How low can the energy of XeF₆ go?

108 nonrelativistic electrons move in the continuum among 7 fixed point nuclei: one of charge 54 and six of charge 9. All Coulomb terms are included. E is the infimum of the ground-state energy, in hartrees, over all positions of the nuclei at which balls around them don't overlap, of radius 1.4 bohr for Xe and 1 bohr for F. Bound it by hand.

Final and intermediate bounds are rounded outwards (lower ones down, upper ones up) unless marked ≈, with the constant K rounded down. Gaps come from the printed bounds.

1. The united atom. Drop every repulsion, and give a nucleus of charge Z the share Z/108 of the kinetic energy. The Hamiltonian becomes an average of bare atoms of charge 108, whose shells fill as 2, 8, 18, 32, 48:
E ≥ −5832·(2 + 8/4 + 18/9 + 32/16 + 48/25) ≥ −57860.

2. The nearest nucleus. The potential is linear in each nuclear charge, so at worst each is 0 or 54. By Baxter's inequality the whole potential energy is at least −Σ 109/dᵢ, where dᵢ is electron i's distance from the nearest nucleus. The kinetic energy at density ρ is at least K∫ρ^(5/3) (Lieb–Thirring), with K = 2.23 (Frank, Hundertmark, Jex and Nam), and Kρ^(5/3) − Wρ ≥ −cW₊^(5/2) with c = 0.4(0.6/K)^(3/2). Here c ≤ 0.0559. For W = 109/d − 109/0.12, ∫W₊^(5/2) ≤ 7·(5π²/4)·109^(5/2)·√0.12 ≤ 3711000, so
E ≥ −0.0559·3711000 − 108·109/0.12 ≥ −305550.

3. Neutral balls. By Lieb and Oxford, Σ 1/rᵢⱼ averages at least the Hartree energy D less 1.68∫ρ^(4/3). Since 1.68ρ^(4/3) ≤ 0.1ρ^(5/3) + 0.84²ρ/0.1, that costs 0.84²·108/0.1 ≤ 762.1 and leaves K = 2.13, with c ≤ 0.0599. Replace D by its tangent at a set of spherical clouds, each of which screens one nucleus to W = Z(1 − r/R)²/r within a radius R that fits in its ball. By Newton's theorem the clouds' mutual energy cancels the nuclear repulsion. Each cloud's own energy is 2Z²/(3R), and ∫W^(5/2) = (2048π/693)Z^(5/2)√R.
Xe, with R = 0.47: 2·54²/(3·0.47) + 0.0599·(2048π/693)·54^(5/2)·√0.47 ≤ 12310
F, with R = 0.86: 2·9²/(3·0.86) + 0.0599·(2048π/693)·9^(5/2)·√0.86 ≤ 188.2
So E ≥ −12310 − 6·188.2 − 762.1 ≥ −14210.

4. Separate atoms as the trial state. For this bound, take the fillings 1s² 2p⁶ 2s² 3d¹⁰ 3s² 3p⁶ 4f¹⁴ 4s² 4p⁶ 4d⁴ and 1s² 2p⁶ 2s¹, which needn't be the atom's own. Average over determinants and drop exchange. By Newton's theorem each pair repels by at most ⟨1/r⟩ of its later member, so each subshell sees a point charge Z* and can be hydrogenic. Within a nodeless one there is a further factor 1 − C(4n, 2n)/16ⁿ, at most 5/8 for 1s, 0.73 for 2p, 0.78 for 3d and 0.81 for 4f. Some combination of hydrogenic 3d and 4d is orthogonal to the 3d already chosen, and serves as 4d with energy at most −Z*²/32; likewise for 2s, 3s, 3p, 4s and 4p.
Xe 1s²: Z* = 54 − 5/16 = 53.6875, energy −2·53.6875²/2 ≤ −2882
Xe 2p⁶: Z* = 54 − 2 − 2.5·0.73 = 50.175, energy −6·50.175²/8 ≤ −1888
Xe 2s²: Z* = 54 − 8 − 0.5 = 45.5, energy −2·45.5²/8 ≤ −517
Xe 3d¹⁰: Z* = 54 − 10 − 4.5·0.78 = 40.49, energy −10·40.49²/18 ≤ −910
Xe 3s²: Z* = 54 − 20 − 0.5 = 33.5, energy −2·33.5²/18 ≤ −124
Xe 3p⁶: Z* = 54 − 22 − 2.5 = 29.5, energy −6·29.5²/18 ≤ −290
Xe 4f¹⁴: Z* = 54 − 28 − 6.5·0.81 = 20.735, energy −14·20.735²/32 ≤ −188
Xe 4s²: Z* = 54 − 42 − 0.5 = 11.5, energy −2·11.5²/32 ≤ −8.2
Xe 4p⁶: Z* = 54 − 44 − 2.5 = 7.5, energy −6·7.5²/32 ≤ −10
Xe 4d⁴: Z* = 54 − 50 − 1.5 = 2.5, energy −4·2.5²/32 ≤ −0.78
F 1s²: Z* = 9 − 5/16 = 8.6875, energy −2·8.6875²/2 ≤ −75.47
F 2p⁶: Z* = 9 − 2 − 2.5·0.73 = 5.175, energy −6·5.175²/8 ≤ −20.08
F 2s¹: Z* = 9 − 8 = 1, energy −1²/8 ≤ −0.12
Adding the atoms, E ≤ −6817.98 − 6·95.67 ≤ −7390.

Result: −14210 ≤ E ≤ −7390. Relative to the trial state's total binding, 7390, the gaps are 683% (united atom), 4035% (Baxter and Lieb–Thirring) and 92.3% (neutral balls). Step 1 isn't extensive: for 4 copies of XeF₆ the united atom gives −93312·(2 + 8/4 + 18/9 + 32/16 + 50/25 + 72/36 + 98/49 + 128/64 + 24/81) ≈ −1521000, below step 2's −1222200.